Partition function of an Ising spin glass on a prism over a 5-gon

Spins σ = ±1 on sites a to j have H = −ΣJσσ′ over 15 bonds.
J = 1: cd, de, fj, ij
J = −1: ab, bg, ej, fg, hi
J = 2: ch, gh
J = −2: ae, af, bc, di
Bound ln Z at kT = 3.

Bounds are rounded outwards (lower ones down, upper ones up), and the gaps between them come from the printed numbers.

As a trial state, keep only the tree ae, af, bc, ch, di, fg, gh, hi, ij. Correlations multiply along it, with t₁ = tanh(1/3) = 0.3215 and t₂ = tanh(2/3) = 0.5828, so the other bonds' J⟨σσ⟩ are: ab via fghc, t₁t₂⁴; bg via ch, t₂³; cd via hi, t₁t₂²; de via ihgfa, −t₁²t₂⁴; ej via afghi, −t₁³t₂³; fj via ghi, t₁³t₂. Gibbs–Bogoliubov adds (t₁t₂² + t₂³ + t₁³t₂ + t₁t₂⁴ − t₁³t₂³ − t₁²t₂⁴)/T to 10 ln 2 + 6 ln cosh(2/3) + 3 ln cosh(1/3), so ln Z ≥ 8.455. Retuning the tree's correlations gives 8.501, with ch moving most, to 0.75.

If a random tree contains each bond with probability ρ, then H is the mean of tree models with couplings J/ρ, and convexity bounds ln Z from above. With the two trees
ab, af, bc, bg, cd, de, di, fj, gh
ae, af, bc, ch, di, ej, fg, hi, ij
equally likely, ln Z ≤ 10 ln 2 + (15/2) ln cosh(2/3) + (3/2) ln cosh(4/3) ≤ 9.549. Weighting all spanning trees by Π|J| makes ρ = |J| times the effective resistance: it runs from about 0.47 on bg to about 0.73 on ae. The unrounded values give 9.485.

Any n sites can hold Σρ ≤ n − 1, and within that limit the best ρ evens out |J|/ρ. The densest part is the whole graph, with Σ|J| = 21 for nine tree bonds. So ln Z ≤ 10 ln 2 + 9 ln cosh(7/9) ≤ 9.417, whatever the signs.

Splitting Z by the relative signs of some spins merges them into one, which feels the sum of their fields. Each line bounds one branch's ln Z with its own best ρ, after any constant ΣJσσ′/T among the merged spins.
e = f: field −4a + d − g; 9 ln 2 + ln cosh(4/3) + 6 ln cosh(7/9) + ln cosh(1/3) ≤ 8.658
e = −f: field d + g − 2j; 9 ln 2 + 3 ln cosh(7/9) + 4 ln cosh(3/4) + ln cosh(1/3) ≤ 8.155
e = f = b: field −5a − 2c + d − 2g; 8 ln 2 + ln cosh(5/3) + 3 ln cosh(8/9) + 2 ln cosh(5/6) + ln cosh(1/3) ≤ 8.291
e = f = −b: field −3a + 2c + d; 8 ln 2 + ln cosh(1) + 4 ln cosh(3/4) + ln cosh(2/3) + ln cosh(1/3) ≤ 7.275
e = −f = b: field −a − 2c + d − 2j; 8 ln 2 + 5 ln cosh(4/5) + ln cosh(2/3) + ln cosh(1/3) ≤ 7.261
e = −f = −b: field a + 2c + d + 2g − 2j; 8 ln 2 + 6 ln cosh(8/9) + ln cosh(1/3) ≤ 7.712
e = f = b = c: field −5a + 2d − 2g + 2h; −2/3 + 7 ln 2 + ln cosh(5/3) + 2 ln cosh(1) + 2 ln cosh(5/6) + ln cosh(1/3) ≤ 6.743
e = f = b = −c: field −5a − 2g − 2h; 2/3 + 7 ln 2 + ln cosh(5/3) + 2 ln cosh(1) + ln cosh(2/3) + 2 ln cosh(1/3) ≤ 7.712
e = f = −b = c: field −3a + 2d + 2h; 2/3 + 7 ln 2 + ln cosh(1) + 3 ln cosh(7/9) + ln cosh(2/3) + ln cosh(1/3) ≤ 7.043
e = f = −b = −c: field −3a − 2h; −2/3 + 7 ln 2 + ln cosh(1) + 3 ln cosh(2/3) + 2 ln cosh(1/3) ≤ 5.351
e = −f = b = c: field −a + 2d + 2h − 2j; −2/3 + 7 ln 2 + 4 ln cosh(5/6) + ln cosh(2/3) + ln cosh(1/3) ≤ 5.701
e = −f = b = −c: field −a − 2h − 2j; 2/3 + 7 ln 2 + 5 ln cosh(2/3) + ln cosh(1/3) ≤ 6.611
e = −f = −b = c: field a + 2d + 2g + 2h − 2j; 2/3 + 7 ln 2 + 2 ln cosh(1) + 3 ln cosh(8/9) + ln cosh(1/3) ≤ 7.497
e = −f = −b = −c: field a + 2g − 2h − 2j; −2/3 + 7 ln 2 + 2 ln cosh(1) + 3 ln cosh(2/3) + ln cosh(1/3) ≤ 5.730
The table sums Z over these branches and those of further splits, giving each its own retuned tree for the lower bound. The spins are picked greedily for the upper bound, in an untimed search. Gaps are relative to ln Z − 10 ln 2, which by enumeration is 1.826.
spins merged | ln Z ≥ | ln Z ≤ | gap | time
ef | 8.601 | 9.131 | 29% | 0.08 s
efb | 8.636 | 9.115 | 26% | 0.1 s
efbc | 8.693 | 8.935 | 13% | 0.2 s
efbcg | 8.736 | 8.815 | 4.3% | 0.2 s
efbcgi | 8.757 | 8.758 | 0.055% | 0.07 s

Of five rings of 4 bonds, aejf is frustrated; of two rings of 5 bonds, abcde is frustrated. Enumeration gives the levels −17 (×4), −15 (×8), −13 (×6), −11 (×18), … and ln Z = 8.757. Bethe's choice ρ = 1 gives 8.667, which the bounds already show to be too low. At other temperatures, without branching, ln Z is bounded as follows.
T | tree ≥ | exact | reweighted ≤
12 | 7.02 | 7.05 | 7.11
6 | 7.31 | 7.39 | 7.60
3/2 | 12.97 | 13.31 | 15.09
3/4 | 24.05 | 24.19 | 28.72